Matching powers in a factorization for a sextic double well

(a) A particle on the line has H = −d²/dx² + V with V = x⁶/4 − 3x³/2 − 3x²/4 (ħ²/2m = 1). E₀ is its lowest energy. Choose the factorization so as to cancel as much of V as possible. Does it give E₀ exactly?
(b) As in (a), with V = 9x⁶/4 − 9x³/2 − 15x²/4.

Bounds are rounded outwards (lower ones down, upper ones up). Gaps and percentages come from the rounded numbers as printed.

(a) For real W(x), integrating ‖ψ′ + Wψ‖² by parts gives H = A†A + U, with A = d/dx + W and U = V + W′ − W². As A†A ≥ 0, E₀ ≥ inf U, and a number lies under U if the difference can be written with no negative term. Take W = ax³ + bx² + kx + s, and cancel the coefficients in U of
  x⁶: 1/4 − a² = 0, take a = 1/2
  x⁵: −2ab = −b = 0, so b = 0
  x⁴: −2ak − b² = −k = 0, so k = 0
  x³: −2as − 2bk − 3/2 = −s − 3/2 = 0, so s = −3/2

With W = x³/2 − 3/2,
  W′ = 3x²/2 and W² = x⁶/4 − 3x³/2 + 9/4
  U = 3x²/4 − 9/4
  U + 9/4 = 3x²/4 ≥ 0
so E₀ ≥ −9/4 = −2.25, though not with equality, as U isn't constant.

It pays to cancel less. For W = 23x³/50 − 26/25,
  W′ = 69x²/50 and W² = 529x⁶/2500 − 598x³/625 + 676/625
  U = 24x⁶/625 − 679x³/1250 + 63x²/100 − 676/625
  U + 13/12 = x²(x − 3/2)²[(24/625)(x + 3/2)² + 9407/60000] + (961/60000)x²(x − 141/62)² + 13/7500 ≥ 0
so E₀ ≥ −13/12 > −1.09.

Upper bound. The mean energy of any trial state is at least E₀. Take ψ = φ = e^(−(x − 1)²), so that ψ′/φ = 2 − 2x. Averaging over the normalized φ², x is Gaussian with mean 1 and variance 1/4, so ⟨x⟩ = 1, ⟨x²⟩ = 5/4, ⟨x³⟩ = 7/4 and ⟨x⁶⟩ = 499/64. Then
  kinetic = ⟨4x² − 8x + 4⟩ = 5 − 8 + 4 = 1
  potential = ⟨x⁶/4 − 3x³/2 − 3x²/4⟩ = 499/256 − 21/8 − 15/16 = −413/256
and E₀ ≤ 1 − 413/256 = −157/256 < −0.61.

So −1.09 ≤ E₀ ≤ −0.61, a gap of 16% of the zero-point energy (2.97). Numerically (uncertified) E₀ ≈ −0.954. On the same scale the lower bounds −2.25 and −1.09 miss it by 44% and 4.6%, and the upper by 12%.

(b) Take W = ax³ + bx² + kx + s, and cancel the coefficients in U of
  x⁶: 9/4 − a² = 0, take a = 3/2
  x⁵: −2ab = −3b = 0, so b = 0
  x⁴: −2ak − b² = −3k = 0, so k = 0
  x³: −2as − 2bk − 9/2 = −3s − 9/2 = 0, so s = −3/2

With W = 3x³/2 − 3/2,
  W′ = 9x²/2 and W² = 9x⁶/4 − 9x³/2 + 9/4
  U = 3x²/4 − 9/4
  U + 9/4 = 3x²/4 ≥ 0
so E₀ ≥ −9/4 = −2.25, though not with equality, as U isn't constant.

It pays to cancel less. For W = 29x³/20 − 13/10,
  W′ = 87x²/20 and W² = 841x⁶/400 − 377x³/100 + 169/100
  U = 59x⁶/400 − 73x³/100 + 3x²/5 − 169/100
  U + 169/100 = 59x⁶/400 − 73x³/100 + 3x²/5 = x²(x − 1)²[(59/400)(x + 1)² + 3/200] + (7/25)x²(x − 5/4)² ≥ 0
so E₀ ≥ −169/100 = −1.69.

Upper bound. Take ψ = φ = e^(−9(x − 5/6)²/4), so that ψ′/φ = 15/4 − 9x/2. Averaging over the normalized φ², x is Gaussian with mean 5/6 and variance 1/9, so ⟨x⟩ = 5/6, ⟨x²⟩ = 29/36, ⟨x³⟩ = 185/216 and ⟨x⁶⟩ = 72085/46656. Then
  kinetic = ⟨81x²/4 − 135x/4 + 225/16⟩ = 261/16 − 225/8 + 225/16 = 9/4
  potential = ⟨9x⁶/4 − 9x³/2 − 15x²/4⟩ = 72085/20736 − 185/48 − 145/48 = −70475/20736
and E₀ ≤ 9/4 − 70475/20736 < −1.14.

So −1.69 ≤ E₀ ≤ −1.14, a gap of 11% of the zero-point energy (5.00). Numerically (uncertified) E₀ ≈ −1.604. On the same scale the lower bounds −2.25 and −1.69 miss it by 13% and 1.7%, and the upper by 9.3%.